A particle in a nonomino

· A · · ·
B C D E F
· G H I ·

A to I are unit squares. Bound the lowest eigenvalue λ of the continuum −∇² in the lettered region, with ψ = 0 on its walls. Where is the coarse lower bound's slack?

Bounds are rounded outwards (lower ones down, upper ones up). Gaps come from the printed bounds.

Enlarging the region lowers λ, so the enclosing 5×3 box gives λ ≥ π²(1/25 + 1/9) ≥ 1.491. Rounding it into a disc of the same area 9 also lowers it (Faber–Krahn), so λ ≥ 2.4048²π/9 ≥ 2.018. Along a wall-to-wall chord of length ℓ, the kinetic energy is at least π²/ℓ² per unit probability. Summed over the axis-parallel chords through a point, 1/ℓ² is 1/25 + 1/9 = 34/225 in C; 1/9 + 1/9 = 2/9 in G; 1/25 + 1/4 = 29/100 in D and E; 1/9 + 1/4 = 13/36 in H and I; 1/25 + 1 = 26/25 in B and F; 1/9 + 1 = 10/9 in A. So λ ≥ 34π²/225 ≥ 1.491.

The inscribed 3×2 rectangle CDEGHI gives λ ≤ 13π²/36 ≤ 3.565. A better trial state mixes the normalized ground states of three rectangles, each extended by zero: u₁ on CDEGHI (3×2, level 3.565), u₂ on BCDEF (5×1, level 10.27) and u₃ on ACG (1×3, level 10.97). Where they overlap, (∫uᵢuⱼ, ∫∇uᵢ·∇uⱼ) is (0.543, 1.56) for u₁u₂; (0.290, 0.637) for u₁u₃; (0.326, 0.488) for u₂u₃. These are rounded to the safe side, and ψ = 50u₁ + 3u₂ + 3u₃ has ∫ψ² ≥ 2773.768 and ∫|∇ψ|² ≤ 9771.544, so λ ≤ 3.523.

Hersch's method gives each shared edge its own number p, and adds p∫ψ² over that edge to the energy on one side and −p∫ψ² on the other, which changes nothing in total. Each square then separates into intervals with these Robin coefficients at their ends (∞ at walls), and λ is at least the lowest square's level. The table gives each interval's two coefficients and its ground state, with rounded constants and coordinates measured within the square, and adds up the exact levels, each rounded down.

square | x ends: ground state | y ends: ground state | level ≥
A | (∞, ∞): sin(πx) | (−2.61, ∞): sinh(2.58(1−y)) | 9.86 − 6.66 = 3.20
B | (∞, −2.61): sinh(2.58x) | (∞, ∞): sin(πy) | −6.66 + 9.86 = 3.20
C | (2.61, −0.05): sin(1.12x + 0.41) | (0.43, 2.61): sin(1.38(1−y) + 0.49) | 1.25 + 1.91 = 3.16
D | (0.05, 0.59): cos(0.740x − 0.067) | (0.08, ∞): sin(1.62(1−y)) | 0.54 + 2.62 = 3.16
E | (−0.59, 2.61): sin(0.534(1−x) + 0.20) | (0.22, ∞): sin(1.70(1−y)) | 0.28 + 2.88 = 3.16
F | (−2.61, ∞): sinh(2.58(1−x)) | (∞, ∞): sin(πy) | −6.66 + 9.86 = 3.20
G | (∞, −0.38): sin(1.28x) | (∞, −0.43): sin(1.24y) | 1.64 + 1.52 = 3.16
H | (0.38, 0.58): cos(0.938x − 0.38) | (∞, −0.08): sin(1.52y) | 0.88 + 2.30 = 3.18
I | (−0.58, ∞): sin(1.08(1−x)) | (∞, −0.22): sin(1.42y) | 1.15 + 2.00 = 3.15

Hence λ ≥ 3.15, set by I. Subdividing tightens this. Each row below uses the optimal p on its grid for the lower bound, and Rayleigh–Ritz with piecewise biquadratic functions for the upper one. Graded parts grow as 1:3:5:… from both ends.

parts per side | numbers p | functions | lower | upper | gap/upper | time
1 | 10 | 21 | 3.17 | 3.37 | 5.9% | 8 ms
2 equal | 56 | 113 | 3.22 | 3.34 | 3.6% | 20 ms
4 equal | 256 | 513 | 3.271 | 3.324 | 1.6% | 40 ms
8 equal | 1088 | 2177 | 3.297 | 3.321 | 0.72% | 0.1 s
8 graded | 1088 | 2177 | 3.307 | 3.319 | 0.36% | 0.1 s
16 graded | 4480 | 8961 | 3.3146 | 3.3178 | 0.096% | 0.6 s

The certificate's 3.15 closes 87% of the gap between Faber–Krahn's 2.018 and the upper bound 3.3178.

With undivided squares, the best p makes all 9 levels equal, and their Lagrange multipliers act as probabilities. On the best trial state the 9 inequalities have a total slack of 3.3178 − 3.17 ≈ 0.15. The shares, uncertified, are:

square | multiplier | trial probability | slack
D | 26.7% | 28.3% | 7.2%
H | 24.9% | 26.3% | 0.3%
C | 19.5% | 16.0% | 64.0%
G | 9.9% | 10.2% | 4.2%
E | 9.1% | 9.6% | 14.0%
I | 7.7% | 8.4% | 1.8%
A | 1.0% | 0.5% | 3.8%
B | 0.9% | 0.5% | 2.8%
F | 0.3% | 0.2% | 1.9%